Adsorbed layer on the stuffed honeycomb lattice, with a hard core, V₁′, V₂, V₂′, ε_A and ε_B

The infinite stuffed honeycomb lattice consists of the integer points (x, y), of type A where x − y is divisible by 3 and B elsewhere, with metric R² = x² + xy + y². Each site has an occupation n = 0 or 1, and H = Σ V nᵢnⱼ, counting each pair once, with couplings labelled by symmetry class. No two particles may form a pair of class 1. A particle also costs ε_A on type A and ε_B on type B. The particles model adatoms on the top (A) and hollow (B) sites of a close-packed layer, ignoring any lower symmetry of the substrate.

class | R² | example | pairs per site
1 | 1 | (0,0) to (1,0), A–B | 2
1′ | 1 | (1,0) to (0,1), B–B | 1
2 | 3 | (2,0) to (0,1), B–B | 2
2′ | 3 | (0,0) to (1,1), A–A | 1

Bound the least energy per site E₀ at each coverage θ from 0 to close packing, for (V₁′, V₂, V₂′, ε_A, ε_B) = (4, 1, 1, 0, 4), (10, 7, 1, 2, 0), (5, 2, 2, 1, 0), (20, 14, 14, 0, 3), (3, 2, 2, 0, 0) and (5, 2, 5, 4, 0).

With spatial averages θ = ⟨n⟩ and P = ⟨nᵢnⱼ⟩, the energy per site is E = V₁′P₁′ + 2V₂P₂ + V₂′P₂′ + (1/3)ε_A θ_A + (2/3)ε_B θ_B. An inequality that holds in every state of a small cluster can be averaged over all the cluster's symmetry images. That makes it a linear constraint on these moments in any configuration, periodic or not. Below, a, b, c, … are the values on a cluster's sites, in order, and brackets give the classes of their pairs. Coexisting domains of two structures attain the chord between their points (θ, E). Kanamori's method proves a chord to be E₀ by writing E minus the chord as a sum of nonnegative terms. Overall θ = (θ_A + 2θ_B)/3.

For (4, 1, 1, 0, 4), E = (8/3)θ_B + 4P₁′ + 2P₂ + P₂′. A search of periodic cells suggests these structures, with moments (θ_A, θ_B, P₁′, P₂, P₂′):
I: the empty lattice; (0, 0, 0, 0, 0); θ = 0, E = 0
II: particles only at (0,0), with periods (3,0), (0,3) (9-site √3×√3 cell); (1/3, 0, 0, 0, 0); θ = 1/9, E = 0
III: particles only at (0,0), (2,2), with periods (3,0), (0,3) (9-site √3×√3 cell); (2/3, 0, 0, 0, 1/3); θ = 2/9, E = 1/3
IV: particles on type A and vacancies on type B; (1, 0, 0, 0, 1); θ = 1/3, E = 1
V: vacancies on type A and particles on type B; (0, 1, 1, 1, 0); θ = 2/3, E = 26/3

Chord I–II is exact, as E = (8/3)θ_B + 4P₁′ + 2P₂ + P₂′ ≥ 0.
On the equilateral triangle a (2,−1), b (0,0), c (1,1) [types AAA; all pairs in class 2′], the integer N = a+b+c has ⟨N⟩ = 3θ_A and ⟨N²⟩ = 3θ_A + 6P₂′, so (N−1)(N−2) ≥ 0 gives L₁ = 1 − 3θ_A + 3P₂′ ≥ 0.
Chord II–III is exact, as E − (3θ − 1/3) = (1/3)L₁ + (2/3)θ_B + 4P₁′ + 2P₂ ≥ 0.
On the rhombus a (0,0), b (1,0), c (0,1), d (1,1) [types ABBA; ab, ac, bd, cd excluded; bc in class 1′; ad in 2′], N = a+b+c+d has ⟨N⟩ = 2θ_A + 2θ_B and ⟨N²⟩ = 2θ_A + 2θ_B + 2P₁′ + 2P₂′, so (N−1)(N−2) ≥ 0 gives L₂ = 1 − 2θ_A − 2θ_B + P₁′ + P₂′ ≥ 0.
Chord III–IV is exact, as E − (6θ − 1) = L₂ + (2/3)θ_B + 3P₁′ + 2P₂ ≥ 0.
On (1,0), (0,1) [types BB; in class 1′], L₃ = ⟨b(1−a)⟩ = θ_B − P₁′ ≥ 0.
On (0,0), (1,1) [types AA; in class 2′], L₄ = ⟨b(1−a)⟩ = θ_A − P₂′ ≥ 0.
On (−1,0), (0,0), (0,1) [types BAB; ab, bc excluded; ac in 2], (a+b+c−1)(a+b+c−2) ≥ 0 gives L₅ = 1 − θ_A − 2θ_B + P₂ ≥ 0.
Chord IV–V is exact, as E − (23θ − 20/3) = (14/3)L₂ + (2/3)L₃ + (11/3)L₄ + 2L₅ ≥ 0.
Also 2/3 − θ = (1/3)L₅ + (1/3)(1 − P₂), so V is close-packed.

So at chemical potential μ the ground state has θ = 1/9 for 0 < μ < 3, θ = 2/9 for 3 < μ < 6 and θ = 1/3 for 6 < μ < 23. A linear program at fixed θ also bounds E₀, starting from the range that the one-site moments leave each term alone (Fréchet's inequalities). The table gives its bound at the θ of II, III, IV and V as larger clusters are admitted, and the worst gap there, relative to |E| = 26/3 of V.

θ | 1/9 | 2/9 | 1/3 | 2/3 | gap
each term alone (Fréchet) | 0 | 2/9 | 2/3 | 7/3 | 73%
plus L on ≤ 3 sites | 0 | 1/3 | 7/9 | 26/3 | 2.6%
plus L on ≤ 4 sites | 0 | 1/3 | 1 | 26/3 | 0

For (10, 7, 1, 2, 0), E = (2/3)θ_A + 10P₁′ + 14P₂ + P₂′. The candidates are:
I: θ = 0, E = 0
VI: particles only at (0,1), (2,1), with periods (2,2), (−2,4) (12-site 2×2 cell); (0, 1/4, 0, 0, 0); θ = 1/6, E = 0
VII: particles only at (0,0), (2,0), (0,2), with periods (2,2), (−2,4) (12-site 2×2 cell); (1/4, 1/4, 0, 0, 0); θ = 1/4, E = 1/6
IV: θ = 1/3, E = 5/3
VIII: particles only at (1,0), (0,1), (2,1), (3,1), (1,2), (1,3), with periods (2,2), (−2,4) (12-site 2×2 cell); (0, 3/4, 1/2, 1/2, 0); θ = 1/2, E = 12
V: θ = 2/3, E = 24

Chord I–VI is exact, as E = (2/3)θ_A + 10P₁′ + 14P₂ + P₂′ ≥ 0.
On the centred triangle a (1,−1), b (1,0), c (2,0), d (0,1) [types BBBB; ab, bc, bd in 1′; ac, ad, cd in 2], N = a+b+c+d has ⟨N⟩ = 4θ_B and ⟨N²⟩ = 4θ_B + 6P₁′ + 6P₂, so (N−1)(N−2) ≥ 0 gives L₆ = 1 − 4θ_B + 3P₁′ + 3P₂ ≥ 0.
Chord VI–VII is exact, as E − (2θ − 1/3) = (1/3)L₆ + 9P₁′ + 13P₂ + P₂′ ≥ 0.
On the centred triangle a (1,−1), b (−1,0), c (0,0), d (0,1) [types BBAB; ac, bc, cd excluded; ab, ad, bd in 2], N = a+b+c+d has ⟨N⟩ = θ_A + 3θ_B and ⟨N²⟩ = θ_A + 3θ_B + 6P₂, so (N−1)(N−2) ≥ 0 gives L₇ = 1 − θ_A − 3θ_B + 3P₂ ≥ 0.
Chord VII–IV is exact, as E − (18θ − 13/3) = L₂ + (10/3)L₇ + 9P₁′ + 4P₂ ≥ 0.
On a (1,−1), b (0,0), c (1,0), d (2,0), e (0,1), f (1,1) [types BABBBA], add these lines, whose means follow the arrows:
  −(b + f) → −2θ_A
  −2(a + c + d + e) → −8θ_B
  ac + cd + ce → 3P₁′
  ad + ae + de → 3P₂
  −bf → −P₂′
Over 21 allowed states the least sum is −3, so L₈ = 3 − 2θ_A − 8θ_B + 3P₁′ + 3P₂ − P₂′ ≥ 0.
Chord IV–VIII is exact, as E − (62θ − 19) = 5L₂ + (7/3)L₄ + 9L₅ + (5/3)L₈ ≥ 0.
Chord VIII–V is exact, as E − (72θ − 24) = 10L₂ + 9L₄ + 14L₅ + (5/3)θ_A ≥ 0.
So θ = 1/6 for 0 < μ < 2, θ = 1/4 for 2 < μ < 18, θ = 1/3 for 18 < μ < 62 and θ = 1/2 for 62 < μ < 72.

For (5, 2, 2, 1, 0), E = (1/3)θ_A + 5P₁′ + 4P₂ + 2P₂′. The candidates are:
I: θ = 0, E = 0
VI: θ = 1/6, E = 0
VII: θ = 1/4, E = 1/12
IX: particles only where 4x − y ≡ 0, 2, 8, 10, 11, 13, 19 mod 21 (21-site √7×√7 cell); (1/7, 3/7, 1/7, 1/7, 0); θ = 1/3, E = 4/3
VIII: θ = 1/2, E = 9/2
V: θ = 2/3, E = 9

Chord I–VI is exact, as E = (1/3)θ_A + 5P₁′ + 4P₂ + 2P₂′ ≥ 0.
Chord VI–VII is exact, as E − (θ − 1/6) = (1/6)L₆ + (9/2)P₁′ + (7/2)P₂ + 2P₂′ ≥ 0.
On the rhombus a (0,0), b (1,0), c (−1,1), d (0,1) [types ABBB; ab, ac, ad excluded; bd, cd in 1′; bc in 2], N = a+b+c+d has ⟨N⟩ = θ_A + 3θ_B and ⟨N²⟩ = θ_A + 3θ_B + 4P₁′ + 2P₂, so (N−1)(N−2) ≥ 0 gives L₉ = 1 − θ_A − 3θ_B + 2P₁′ + P₂ ≥ 0.
Chord VII–IX is exact, as E − (15θ − 11/3) = L₂ + (2/3)L₇ + 2L₉ + P₂′ ≥ 0.
On the centred hexagon a (1,−1), b (2,−1), c (0,0), d (1,0), e (2,0), f (0,1), g (1,1) [types BAABBBA], add:
  −(b + c + g) → −3θ_A
  −2(a + d + e + f) → −8θ_B
  ad + de + df → 3P₁′
  ae + af + ef → 3P₂
Over 26 allowed states the least sum is −3, so L₁₀ = 3 − 3θ_A − 8θ_B + 3P₁′ + 3P₂ ≥ 0.
Chord IX–VIII is exact, as E − (19θ − 5) = L₂ + (4/3)L₁₀ + P₂′ ≥ 0.
Chord VIII–V is exact, as E − (27θ − 9) = 5L₂ + 3L₄ + 4L₅ + (7/3)θ_A ≥ 0.
So θ = 1/6 for 0 < μ < 1, θ = 1/4 for 1 < μ < 15, θ = 1/3 for 15 < μ < 19 and θ = 1/2 for 19 < μ < 27.

For (20, 14, 14, 0, 3), E = 2θ_B + 20P₁′ + 28P₂ + 14P₂′. The candidates are:
I: θ = 0, E = 0
II: θ = 1/9, E = 0
VII: θ = 1/4, E = 1/2
IX: θ = 1/3, E = 54/7
X: particles only where 4x − y ≡ 0, 2, 7, 8, 10, 14, 16, 17, 22 mod 24 (24-site cell); (1/8, 1/2, 1/4, 5/24, 0); θ = 3/8, E = 71/6
XI: particles only at (2,−3), (0,−2), (2,−2), (3,−2), (3,−1), (−2,0), (0,0), (2,0), (4,0), (5,0), (7,0), (−4,1), (−3,1), (3,1), (5,1), (−2,2), (0,2), (1,2), (3,2), (4,2), (6,2), (−1,3), (1,3), (2,4), (−1,5), (1,5), with periods (9,−3), (3,6) (63-site √21×√21 cell); (2/21, 4/7, 1/3, 2/7, 0); θ = 26/63, E = 332/21
VIII: θ = 1/2, E = 51/2
V: θ = 2/3, E = 50

Chord I–II is exact, as E = 2θ_B + 20P₁′ + 28P₂ + 14P₂′ ≥ 0.
On the centred triangle a (2,−1), b (0,0), c (1,0), d (1,1) [types AABA; ac, bc, cd excluded; ab, ad, bd in 2′], N = a+b+c+d has ⟨N⟩ = 3θ_A + θ_B and ⟨N²⟩ = 3θ_A + θ_B + 6P₂′, so (N−1)(N−2) ≥ 0 gives L₁₁ = 1 − 3θ_A − θ_B + 3P₂′ ≥ 0.
Chord II–VII is exact, as E − ((18/5)θ − 2/5) = (2/5)L₁₁ + 20P₁′ + 28P₂ + (64/5)P₂′ ≥ 0.
Chord VII–IX is exact, as E − ((606/7)θ − 148/7) = (54/7)L₂ + (51/7)L₇ + (43/7)L₉ + (44/7)P₂′ ≥ 0.
Chord IX–X is exact, as E − ((692/7)θ − 530/21) = (54/7)L₂ + (110/21)L₇ + (86/21)L₁₀ + (44/7)P₂′ ≥ 0.
On a (1,−2), b (2,−2), c (0,−1), d (1,−1), e (2,−1), f (3,−1), g (0,0), k (1,0), l (2,0), m (3,0), o (−1,1), p (0,1), r (1,1), s (2,1), t (−1,2), u (0,2) [types ABBBABABBABBABAB], add:
  −2(a + m + t) − 4(e + g + r) → −18θ_A
  −3(b + c + f + o + s + u) − 4(d + l + p) − 6k → −36θ_B
  bd + cd + dk + fl + kl + kp + ls + op + pu → 9P₁′
  bc + bf + bk + ck + co + dl + dp + fk + fs + ko + ks + ku + lp + ou + su → 15P₂
  eg + er + gr → 3P₂′
Over 1,763 allowed states the least sum is −15, so L₁₂ = 5 − 6θ_A − 12θ_B + 3P₁′ + 5P₂ + P₂′ ≥ 0.
Chord X–XI is not proved: E − ((2004/19)θ − 8990/323) = (1486/323)L₂ + (770/323)L₇ + (778/323)L₁₀ + (880/323)L₁₂ + (2156/323)P₂′ ≥ 0 falls 110/969 short, at moments (2/17, 9/17, 5/17, 4/17, 0) for which no structure was found.
Chord XI–VIII is exact, as E − (111θ − 30) = 2L₂ + L₁₀ + 5L₁₂ + 7P₂′ ≥ 0.
Chord VIII–V is exact, as E − (147θ − 48) = 20L₂ + 6L₄ + 28L₅ + 13θ_A ≥ 0.
So θ = 1/9 for 0 < μ < 18/5, θ = 1/4 for 18/5 < μ < 606/7, θ = 1/3 for 606/7 < μ < 692/7 and θ = 1/2 for 111 < μ < 147. This leaves out the structures next to an unproved chord.

For (3, 2, 2, 0, 0), E = 3P₁′ + 4P₂ + 2P₂′. The candidates are:
I: θ = 0, E = 0
VII: θ = 1/4, E = 0
IX: θ = 1/3, E = 1
X: θ = 3/8, E = 19/12
XI: θ = 26/63, E = 15/7
VIII: θ = 1/2, E = 7/2
V: θ = 2/3, E = 7

Chord I–VII is exact, as E = 3P₁′ + 4P₂ + 2P₂′ ≥ 0.
Chord VII–IX is exact, as E − (12θ − 3) = L₂ + L₇ + L₉ + P₂′ ≥ 0.
Chord IX–X is exact, as E − (14θ − 11/3) = L₂ + (2/3)L₇ + (2/3)L₁₀ + P₂′ ≥ 0.
Chord X–XI is not proved: E − ((282/19)θ − 1291/323) = (195/323)L₂ + (98/323)L₇ + (146/323)L₁₀ + (112/323)L₁₂ + (339/323)P₂′ ≥ 0 falls 14/969 short, at moments (2/17, 9/17, 5/17, 4/17, 0) for which no structure was found.
Chord XI–VIII is exact, as E − ((171/11)θ − 47/11) = (3/11)L₂ + (3/11)L₁₀ + (7/11)L₁₂ + (12/11)P₂′ ≥ 0.
Chord VIII–V is exact, as E − (21θ − 7) = 3L₂ + L₄ + 4L₅ + 2θ_A ≥ 0.
So θ = 1/4 for 0 < μ < 12, θ = 1/3 for 12 < μ < 14 and θ = 1/2 for 171/11 < μ < 21. This leaves out the structures next to an unproved chord.

For (5, 2, 5, 4, 0), E = (4/3)θ_A + 5P₁′ + 4P₂ + 5P₂′. The candidates are:
I: θ = 0, E = 0
VI: θ = 1/6, E = 0
VII: θ = 1/4, E = 1/3
IX: θ = 1/3, E = 31/21
XII: particles only at (3,−1), (0,0), (2,0), (4,0), (3,1), (0,2), (1,2), (4,2), (2,3), (4,3), (−1,4), (0,4), (2,4), with periods (6,0), (0,6) (36-site 2√3×2√3 cell); (1/12, 1/2, 1/6, 1/4, 0); θ = 13/36, E = 35/18
XIII: particles only where 2x − 5y ≡ 1, 2, 4, 5, 8, 13, 14, 16, 17, 22 mod 24 (24-site cell); (0, 5/8, 1/4, 5/12, 0); θ = 5/12, E = 35/12
VIII: θ = 1/2, E = 9/2
V: θ = 2/3, E = 9

Chord I–VI is exact, as E = (4/3)θ_A + 5P₁′ + 4P₂ + 5P₂′ ≥ 0.
Chord VI–VII is exact, as E − (4θ − 2/3) = (2/3)L₆ + 3P₁′ + 2P₂ + 5P₂′ ≥ 0.
Chord VII–IX is exact, as E − ((96/7)θ − 65/21) = (1/7)L₂ + (11/21)L₇ + (17/7)L₉ + (34/7)P₂′ ≥ 0.
Chord IX–XII is exact, as E − ((118/7)θ − 29/7) = (1/7)L₂ + (6/7)L₉ + (22/21)L₁₀ + (34/7)P₂′ ≥ 0.
On a cluster of 22 sites, optimized weights (not listed), checked on all 31,588 allowed states, give L₁₃ = 12 − 13θ_A − 32θ_B + 17P₁′ + 9P₂ + P₂′ ≥ 0.
Chord XII–XIII is exact, as E − ((35/2)θ − 35/8) = (23/24)L₁₀ + (1/8)L₁₃ + (39/8)P₂′ ≥ 0.
Chord XIII–VIII is exact, as E − (19θ − 5) = L₂ + L₈ + (1/3)L₁₀ + 5P₂′ ≥ 0.
Chord VIII–V is exact, as E − (27θ − 9) = 5L₂ + 4L₅ + (19/3)θ_A ≥ 0.
So θ = 1/6 for 0 < μ < 4, θ = 1/4 for 4 < μ < 96/7, θ = 1/3 for 96/7 < μ < 118/7, θ = 13/36 for 118/7 < μ < 35/2, θ = 5/12 for 35/2 < μ < 19 and θ = 1/2 for 19 < μ < 27.

The searches whose results were kept took 2 s.